18 spin-polarized fermions on Haldane's sphere at 2l = 38 with Gaussian repulsion in the n = 1 level

N = 18 spin-polarized fermions share the 39 orbitals of one Landau level on a sphere, a finite shell with l = 19. That is one flux quantum above the value 2l = 2 N + 1 of the anti-Pfaffian ν = 1/2 state. With n_m the number of pairs of angular momentum 2l − m (m odd), and Haldane's pseudopotentials V_m as coefficients,
H = 0.411 n₁ + 0.257 n₃ + 0.158 n₅ + 0.096 n₇ + 0.057 n₉ + 0.034 n₁₁ + 0.02 n₁₃ + 0.012 n₁₅ + 0.007 n₁₇ + 0.005 n₁₉ + 0.003 n₂₁ + 0.002 n₂₃ + 0.001 n₂₅ + 0.001 n₂₇ + 0.001 n₂₉.
These are the rounded values for exp(−r²/8) in the n = 1 Landau level, with r the chord in magnetic lengths ℓ and radius √18. There is no neutralizing background. Bound the ground-state energy E.

Bounds are rounded outwards (lower ones down, upper ones up), and the certificate's constant down. Gaps come from the printed numbers, and the shares of the excess are rounded to sum to 100%.

The 19 numbers n_m ≥ 0 sum to 153. Spread evenly over the pair states they give 15.126, the mean energy of all 6.2×10¹⁰ states. The occupations 110000000111111111000000000001111111000 of the L_z orbitals give E ≤ 13.403. An unrestricted determinant (0.6 s) gives E ≤ 13.308. Gaps to the best upper bound are given as shares of the 1.818 gained below that mean.

Minimizing ⟨H⟩ over mean n_m, under conditions that every state obeys, bounds E from below. The rank-k density multipole has the square G_k = 18 + 2 Σ R_k(m) n_m ≥ 0, where the 6j symbol in R_k(m) = 39(−1)^m{19 19 38−m; 19 19 k} makes it a polynomial in x = (38 − m)(39 − m)/760 − 1: R₁ = x, R₂ = (2280 x² + 3 x − 760)/1517.
With G₁ alone, the minimum 4.379 has n₁₁ ≈ 94.25 and n₁₃ ≈ 58.75, where R₁ ≈ −0.005, −0.145 and G₁ = 0. Dually, with rounded multipliers, every V_m ≥ 0.0345 + 0.1004 R₁, and Σ R_k n_m ≥ −9, so E ≥ 153·0.0345 − 9·0.1004 ≥ 4.374.
With G₁ and G₂ alone, the minimum 9.428 has n₇ ≈ 72.99, n₉ ≈ 42.48 and n₃₇ ≈ 37.53, where R₂ ≈ −0.360, −0.469, 0.992 and G₁ = G₂ = 0. Dually, again with rounded multipliers, every V_m ≥ 0.0777 + 0.1761 R₁ + 0.0986 R₂, so E ≥ 153·0.0777 − 9·0.2747 ≥ 9.415.
With G₁, …, G₃ alone, the minimum 12.308 has n₅ ≈ 73.71, n₇ ≈ 4.68, n₂₁ ≈ 63.47 and n₂₃ ≈ 11.14, where R₃ ≈ −0.447, −0.391, 0.366, 0.228 and G₁ = G₂ = G₃ = 0.
With G₁, …, G₄ alone, the minimum 12.768 has n₃ ≈ 22.22, n₅ ≈ 40.78, n₁₃ ≈ 7.34, n₁₇ ≈ 66.86 and n₃₇ ≈ 15.81, where R₄ ≈ −0.435, −0.262, 0.304, −0.094, 0.974 and G₁ = G₂ = G₃ = G₄ = 0.
Each row gives the bound, and the multipole that its minimum violates most, both from unrounded n_m.
conditions | E ≥ | gap | worst multipole | time
G_k, k ≤ 1 | 4.379 | 491% | G₂ = −132 | <1 ms
G_k, k ≤ 2 | 9.428 | 213% | G₃ = −131 | <1 ms
G_k, k ≤ 3 | 12.308 | 55% | G₄ = −81 | 1 ms
G_k, k ≤ 4 | 12.768 | 30% | G₅ = −58 | 2 ms
G_k, k ≤ 5 | 12.791 | 28% | G₁₁ = −24 | 2 ms
G_k, k ≤ 6 | 12.791 | 28% | G₁₁ = −24 | 3 ms
G_k, k ≤ 8 | 12.791 | 28% | G₁₁ = −24 | 3 ms
G_k, k ≤ 10 | 12.791 | 28% | G₁₁ = −24 | 5 ms
G_k, k ≤ 12 | 12.794 | 28% | G₁₇ = −31 | 6 ms
G_k, k ≤ 16 | 12.794 | 28% | G₁₇ = −31 | 10 ms
G_k, k ≤ 20 | 12.803 | 28% | G₂₅ = −9.8 | 50 ms
G_k, k ≤ 28 | 12.805 | 28% | G₃₂ = −0.23 | 80 ms
G_k, k ≤ 38 | 12.805 | 28% | all ≥ 0 | 0.1 s
Onsager's choice, subtracting the potential's own multipole expansion, gives 12.752 (gap 31%).

A rounded certificate for the full linear program subtracts
0.1106 G₁ + 0.0812 G₂ + 0.0324 G₃ + 0.0067 G₄ + 0.0006 G₅ + 0.0001 G₁₁ + 0.0001 G₁₂ + 0.0001 G₁₅ + 0.0004 G₁₇ + 0.0001 G₁₈ + 0.0001 G₂₂ + 0.0002 G₂₅
from H, leaving the constant −4.186800 and pair energies ≥ 0.110953. So E ≥ 153·0.110953 − 4.186800 ≥ 12.789. The best trial state's excess of 0.519 over that sits, by unrounded values, in G₂ (37%), G₃ (26%), G₁ (19%), G₄ (8%) and G₅ (3%), with the other 7% in smaller terms. The unrounded certificate, which isn't printed, proves the stronger 12.805.

For cubic O, O†O + OO† has no three-body part, so it constrains the n_m too. Its positivity for O = a†a†a† (T1: 53 blocks up to 7×7, 0.2 s) gives 12.823 (gap 27%). Adding O = a†a†a (T2: 57 blocks up to 19×19, 0.5 s) gives 12.891 (gap 23%). In all, 12.891 ≤ E ≤ 13.308, with the lower bound from the run with T2, whose own certificate isn't printed.

The mean n_m for m ≤ 19 at each optimum, and the structure factor from all the unrounded n_m (uncertified):
m | x | spread evenly | linear program | + T1, T2 | best trial
1 | 0.85 | 15.49 | 4.67 | 6.70 | 11.07
3 | 0.66 | 14.66 | 17.98 | 17.55 | 11.65
5 | 0.48 | 13.83 | 26.60 | 17.10 | 15.90
7 | 0.31 | 13.01 | 4.80 | 14.51 | 16.86
9 | 0.14 | 12.18 | 18.87 | 12.35 | 14.61
11 | −0.01 | 11.36 | 2.98 | 10.66 | 11.01
13 | −0.14 | 10.53 | 0 | 9.82 | 8.93
15 | −0.27 | 9.70 | 14.78 | 9.39 | 7.88
17 | −0.39 | 8.88 | 29.86 | 9.13 | 7.67
19 | −0.50 | 8.05 | 0 | 8.48 | 8.12
G_k/18 for k = 1, …, 12, linear program: 0, 0, 0, 0, 0, 2.27, 1.77, 0, 1.54, 1.05, 0, 0.
+ T1, T2: 0.00, 0.01, 0.04, 0.18, 0.93, 1.12, 1.06, 1.02, 0.90, 0.82, 0.72, 0.63.
Best trial: 0.05, 0.13, 0.23, 0.34, 1.49, 0.69, 0.52, 0.62, 0.63, 0.71, 0.70, 0.69.

Adding ⟨H⟩ ≤ 13.308 and extremizing each quantity proves that every ground state has 4.16 ≤ ⟨n₁⟩ ≤ 15.89, 4.70 ≤ ⟨n₃⟩ ≤ 26.85, 0.72 ≤ ⟨G₅⟩ ≤ 41.57 and G₁ ≤ 3.82. As L(L + 1) = 380 G₁, its angular momentum is L ≤ 37, out of a possible 189.